Effective mass along ∇x from the ground state's density, in a hexagonal lattice with plane group p3m1

In the infinite continuum, H = −∇² + (∇²√ρ)/√ρ has ground state √ρ, where

ρ = 1 − 0.15 C₁
C₁ = sin(3x − 2y) − sin(3x − y) + sin(2x − 3y) − sin(2x + y) − sin(x − 3y) + sin(x + 2y)

The coordinates are the phases of the reciprocal basis vectors, in which ∇² = ∂x² + ∂x∂y + ∂y². For small k along ∇x the lowest band is φ|k|². Bound φ = m/m*, which is also a mean-field condensate's superfluid fraction at this density.

Bounds are rounded outwards (lower ones down, upper ones up). Percentages come from the printed numbers.

For periodic u, the state √ρ exp(iκ(x + u)) has energy κ²J, where J = ⟨ρ|∇(x + u)|²⟩ is a mean over the cell. The best u is exact to order κ², so φ = min J. Subdividing the cell proves 0.22 ≤ ρ ≤ 1.78, so φ ≥ 0.22. By Cauchy–Schwarz, any conserved current also gives a lower bound. A uniform one gives φ ≥ 1/⟨1/ρ⟩ ≥ 0.92. At fixed x, ρ averages to 1, so no u(x) improves on φ ≤ 1.

Any u has a residual r = ∇·ρ∇(x + u), and correcting it would lower J by exactly ⟨r (−∇·ρ∇)⁻¹ r⟩. Replacing ρ there by its extremes puts the minimum between J − R/0.22 and J − R/1.78, where R = ⟨r (−∇²)⁻¹ r⟩. These 21 waves are needed, with −∇²f = tf:

wave | t | mean square
f₁ = cos(3x − y) + cos(2x + y) | 7 | 1
f₂ = cos(3x − 2y) + cos(x + 2y) | 7 | 1
f₃ = cos(2x − 3y) + cos(x − 3y) | 7 | 1
f₄ = sin x | 1 | 1/2
f₅ = sin y + sin(x − y) | 1 | 1
f₆ = sin(2x − y) + sin(x + y) | 3 | 1
f₇ = sin(3x − y) + sin(2x + y) | 7 | 1
f₈ = sin(3x − 2y) + sin(x + 2y) | 7 | 1
f₉ = sin(2x − 3y) − sin(x − 3y) | 7 | 1
f₁₀ = sin(4x − 2y) + sin(2x + 2y) | 12 | 1
f₁₁ = sin 4x | 16 | 1/2
f₁₂ = sin 4y + sin(4x − 4y) | 16 | 1
f₁₃ = sin(5x − y) + sin(4x + y) | 21 | 1
f₁₄ = sin(5x − 4y) + sin(x + 4y) | 21 | 1
f₁₅ = sin(4x − 5y) − sin(x − 5y) | 21 | 1
f₁₆ = sin 5x | 25 | 1/2
f₁₇ = sin 5y + sin(5x − 5y) | 25 | 1
f₁₈ = sin(6x − 3y) + sin(3x + 3y) | 27 | 1
f₁₉ = sin(6x − 2y) + sin(4x + 2y) | 28 | 1
f₂₀ = sin(6x − 4y) + sin(2x + 4y) | 28 | 1
f₂₁ = sin(4x − 6y) − sin(2x − 6y) | 28 | 1

∇x·∇C₁ = −2.5 f₁ + 2 f₂ + 0.5 f₃. So u = 0 has r = 0.375 f₁ − 0.3 f₂ − 0.075 f₃ and R = 0.375²×1/7 + 0.3²×1/7 + 0.075²×1/7 ≈ 0.03375, giving 0.846 ≤ φ ≤ 0.982, which gains nothing from below. Next vary u in f₁, f₂ and f₃.

−∇·(C₁∇f₁) = −(1/4) f₅ − (7/4) f₈ − (7/4) f₉ + 3 f₁₀ − 4 f₁₂ + (21/4) f₁₃ + (21/4) f₁₄ − (25/2) f₁₆ + (27/4) f₁₈ − 7 f₁₉
−∇·(C₁∇f₂) = −(1/4) f₅ − (3/4) f₆ + (7/4) f₇ − (7/4) f₉ + 8 f₁₁ − (21/4) f₁₃ − (21/4) f₁₅ + (25/4) f₁₇ − (27/4) f₁₈ + 7 f₂₀
−∇·(C₁∇f₃) = (1/2) f₄ + (3/4) f₆ + (7/4) f₇ − (7/4) f₈ − 3 f₁₀ − 4 f₁₂ − (21/4) f₁₄ + (21/4) f₁₅ + (25/4) f₁₇ + 7 f₂₁

With coefficients c₁, c₂ and c₃, J = 1 − 0.75 c₁ + 0.6 c₂ + 0.15 c₃ + 7 c₁² + 7 c₂² + 7 c₃². Near its minimum, u = 0.054 f₁ − 0.043 f₂ − 0.011 f₃ has J ≈ 0.96625 and
r = −0.003 f₁ + 0.001 f₂ + 0.002 f₃ − 0.000825 f₄ − 0.0004125 f₅ + 0.0036 f₆ − 0.014175 f₇ − 0.0112875 f₈ − 0.0028875 f₉ + 0.02925 f₁₀ − 0.0516 f₁₁ − 0.0258 f₁₂ + 0.0763875 f₁₃ + 0.0511875 f₁₄ + 0.0252 f₁₅ − 0.10125 f₁₆ − 0.050625 f₁₇ + 0.0982125 f₁₈ − 0.0567 f₁₉ − 0.04515 f₂₀ − 0.01155 f₂₁.
Then R ≈ 0.00154 (its largest parts being 23% from f₁₈, 18% from f₁₃ and 13% from f₁₆), so 0.9592 ≤ φ ≤ 0.9654. The best u has the symmetry of ∇x·∇ρ, and all such waves up to a cutoff give:

symmetrized waves in u | J ≤ | φ ≥ | φ ≤ | width/(1 − φ) | time
17 with t ≤ 7 | 0.9662 | 0.9595 | 0.9654 | 17% | 1 ms
40 with t ≤ 19 | 0.9660 | 0.9600 | 0.9653 | 15% | 1 ms
90 with t ≤ 48 | 0.96455 | 0.96416 | 0.96451 | 0.98% | 6 ms
202 with t ≤ 108 | 0.9644394 | 0.9644301 | 0.9644382 | 0.023% | 3 ms
398 with t ≤ 211 | 0.96443624 | 0.96443595 | 0.96443621 | 0.00073% | 15 ms

So 1.03687521 ≤ m*/m ≤ 1.03687550. Second order in ρ − 1 gives 1 − 0.03375, which is provably too high, by about 5.1% of 1 − φ.

Changing the modulation gives:

ρ | second order | certified φ
1 − 0.075 C₁ | 0.9916 | [0.9914, 0.9915]